Bounds from closed walks for the Hubbard model of polyacene

An infinite chain of C4H2 units is modelled by one π orbital on each of the sites A, B, C, D (carbon). Each cell's bonds, with the far end's cell offset in brackets, are of two types:
  α: A–B, C–D, B–A(1), D–C(1), with t = 2.4
  β: A–C, with t = 2.2
Coordination numbers are 3 for A and C, and 2 for B and D.

  H = −Σ_bonds t T_ij + Σ_sites U d_i,

with T_ij = Σ_σ (c†_iσ c_jσ + h.c.), n_i = n_i↑ + n_i↓ and d_i = n_i↑ n_i↓. Here U = 5. Energies are in eV. There is n = 1 electron per site, and e is the ground-state energy per site. What do closed walks prove about e and ⟨d⟩?

Bounds are rounded outwards (lower ones down, upper ones up). Gaps come from the printed bounds, as does the percentage after “at least”, which is rounded down.

The Langer–Mattis bound. The lattice is bipartite, with A and D on one side and B and C on the other, so averaging over particle–hole conjugation makes every ⟨n_iσ⟩ = ½. Then b_iσ = (2n_i,−σ − 1)c_iσ has {b, b†} = 1 and ⟨{c, b†}⟩ = 0, so c and b obey Pauli's principle as two orbitals would. Since d = (c†b + b†c)/4 + n_σ/2, H is quadratic in them apart from U/4 per site, and a level ε of the hopping matrix gives the block [[ε, 0.625], [0.625, 0]] for each spin. Filling the negative levels gives
  e ≥ 1.25 − avg √(ε² + 1.5625),
where avg is the mean over that matrix's spectrum. The Fermi sea in a staggered magnetic field ±Δ has ⟨d_i⟩ = ¼ − m_i², m_i being its staggered shift of ⟨n_i↑⟩. With |U|m² ≥ 2Δm − Δ²/|U|,
  e ≤ 1.25 + Δ²/5 − avg √(ε² + Δ²).

At wave number k the levels solve ε⁴ − (27.88 + 23.04 cos k)ε² + 199.0656 + 265.4208 cos k + 66.3552 cos 2k = 0. Let w count the walks of j steps to each site, weighted by the product of their t. Then Σw², averaged over the start, is M_2j = avg ε^2j.
  From A (and likewise C), by j:
    1: 2.4 on B(−1), B; 2.2 on C. Σw² = 16.36.
    2: 16.36 on A; 5.76 on A(−1), A(1); 5.28 on D(−1), D. Σw² = 389.7616.
    3: 61.336 on C; 53.088 on B(−1), B; 25.344 on C(−1), C(1); 13.824 on B(−2), B(1). Σw² ≈ 11066.
  From B (and likewise D), by j:
    1: 2.4 on A, A(1). Σw² = 11.52.
    2: 11.52 on B; 5.76 on B(−1), B(1); 5.28 on C, C(1). Σw² = 254.8224.
    3: 53.088 on A, A(1); 25.344 on D; 13.824 on A(−1), A(2); 12.672 on D(−1), D(1). Σw² ≈ 6982.4.
Carried on to j = 6, this gives M_2 = (2 × 16.36 + 2 × 11.52)/4 = 13.94, M_4 = (2 × 389.7616 + 2 × 254.8224)/4 = 322.292, M_6 ≈ 9024.0, M_8 ≈ 277170, M_10 ≈ 8925700 and M_12 ≈ 295110000. Numbers marked ≈ are rounded from exact fractions, which the later steps use.

In x = ε², the square root has negative even derivatives and positive odd ones. So Gauss's quadrature overestimates its mean, and Radau's, with an extra node at x = 0, underestimates it.
  One Gauss node, at M_2: e ≥ 1.25 − √(13.94 + 1.5625) ≥ −2.6874.
  One Radau node, at M_4/M_2 ≈ 23.120 with weight M_2²/M_4 ≈ 0.60294, and Δ = 1.4: 1.25 + 0.392 − (0.39706) × 1.4 − (0.60294)√(23.120 + 1.96) gives e ≤ −1.9334.
More nodes are zeros of the orthogonal polynomials P_(j+1) = εP_j − a_j P_(j−1), with a_j = 13.94, 319921/34850, ≈12.289, ≈8.1745, ≈7.5356, ≈10.451. An equation with ≈ has rounded coefficients, and the nodes solve the exact one. Each sum is of weight × square root, and its bound is certified from unrounded values.
  Gauss, to M_6: x² − 35.409x + 171.31 ≈ 0 at 5.78227 and 29.62676; 0.65788 × 2.71012 + 0.34212 × 5.58473 ≈ 3.69358, so e ≥ −2.4436.
  Radau, to M_8, Δ = 1.04: x² − 43.583x + 360.3 ≈ 0 at 11.08768 and 32.49582; 0.20827 × 1.04000 + 0.55063 × 3.48845 + 0.24110 × 5.79460 ≈ 3.53452, so e ≤ −2.0682.
  Gauss, to M_10: x³ − 51.119x² + 627.13x − 1290.9 ≈ 0 at 2.56962, 14.95347 and 33.59596; 0.38490 × 2.03276 + 0.41378 × 4.06398 + 0.20132 × 5.92946 ≈ 3.65772, so e ≥ −2.4078.
  Radau, to M_12, Δ = 0.92: x³ − 61.57x² + 1082.6x − 5056.4 ≈ 0 at 7.43407, 19.82177 and 34.31410; 0.15510 × 0.92000 + 0.42738 × 2.87758 + 0.24592 × 4.54623 + 0.17160 × 5.92963 ≈ 3.50805, so e ≤ −2.0887.
Walks of 16 steps give −2.3994 ≤ e ≤ −2.0954, and of 24 steps give −2.3962 ≤ e ≤ −2.0985, and of 32 steps give −2.3959 ≤ e ≤ −2.0992, in <0.1 s. By Radau's rule the lower formula is at most −2.3958.

Anderson's bound instead spreads one cell of H − μN over equivalent terms of an operator h on the sites A0 B0 A1 B1 C1 A2, numbered from 1, and takes its lowest level over all particle numbers. Sites are named by position, so B1 is site B of cell 1. The best weights, at μ = 2.5, round to
  h = −1.07(T_12 + T_46)/2 − 8.53(T_23 + T_34)/2 − 2.2 T_35 − 0.76(d_1 + d_6)/2 + 10.08 d_3 + 0.68 d_5 + 10(d_2 + d_4)/2 + 0.38(n_1 + n_6)/2 − 5.04 n_3 − 0.34 n_5 − 5(n_2 + n_4)/2.
With 0, 1, 2, … electrons the lowest levels are about 0.00, −10.24, −17.65, −19.30, −19.75, −19.96, −20.025, −19.96, −19.75, −19.30, −17.65, −10.24, 0.00. The proved minimum gives e ≥ [−20.0251 + 2.5 × 4]/4 ≥ −2.5063.
Below, U varies, and the best bounds' gap is relative to |upper bound|.
U | Langer–Mattis | cluster | upper bound | gap
1.25 | −3.0476 | −3.2687 | −3.0031 | 1.5%
2.5 | −2.8017 | −2.9941 | −2.6950 | 4.0%
5 | −2.3959 | −2.5063 | −2.0992 | 14%
10 | −1.8178 | −1.7586 | −1.2818 | 37%
20 | −1.1775 | −0.9693 | −0.6815 | 42%
The cluster is better at U = 10 and 20. At large U the two formulas tend to −27.88/|U| and −13.94/|U|.

At U = 5, a matrix-product state of bond dimension 100 improves the upper bound to −2.2458, so at least 49% of the gap between the two 32-step bounds lies on the upper side. Thus −2.3959 ≤ e ≤ −2.2458 eV. The lower bound comes from walks of 32 steps, by a separate certificate that is not shown. Since e is concave in U with slope ⟨d⟩, the chord to U = 10 gives ⟨d⟩ ≥ (−1.7586 + 2.2458)/5 ≥ 0.097, and that to U = 1.25 gives ⟨d⟩ ≤ (−2.2458 + 3.0476)/3.75 ≤ 0.214. Uncertified, the lower formula's slope is 0.144, and the best trial state has 0.180.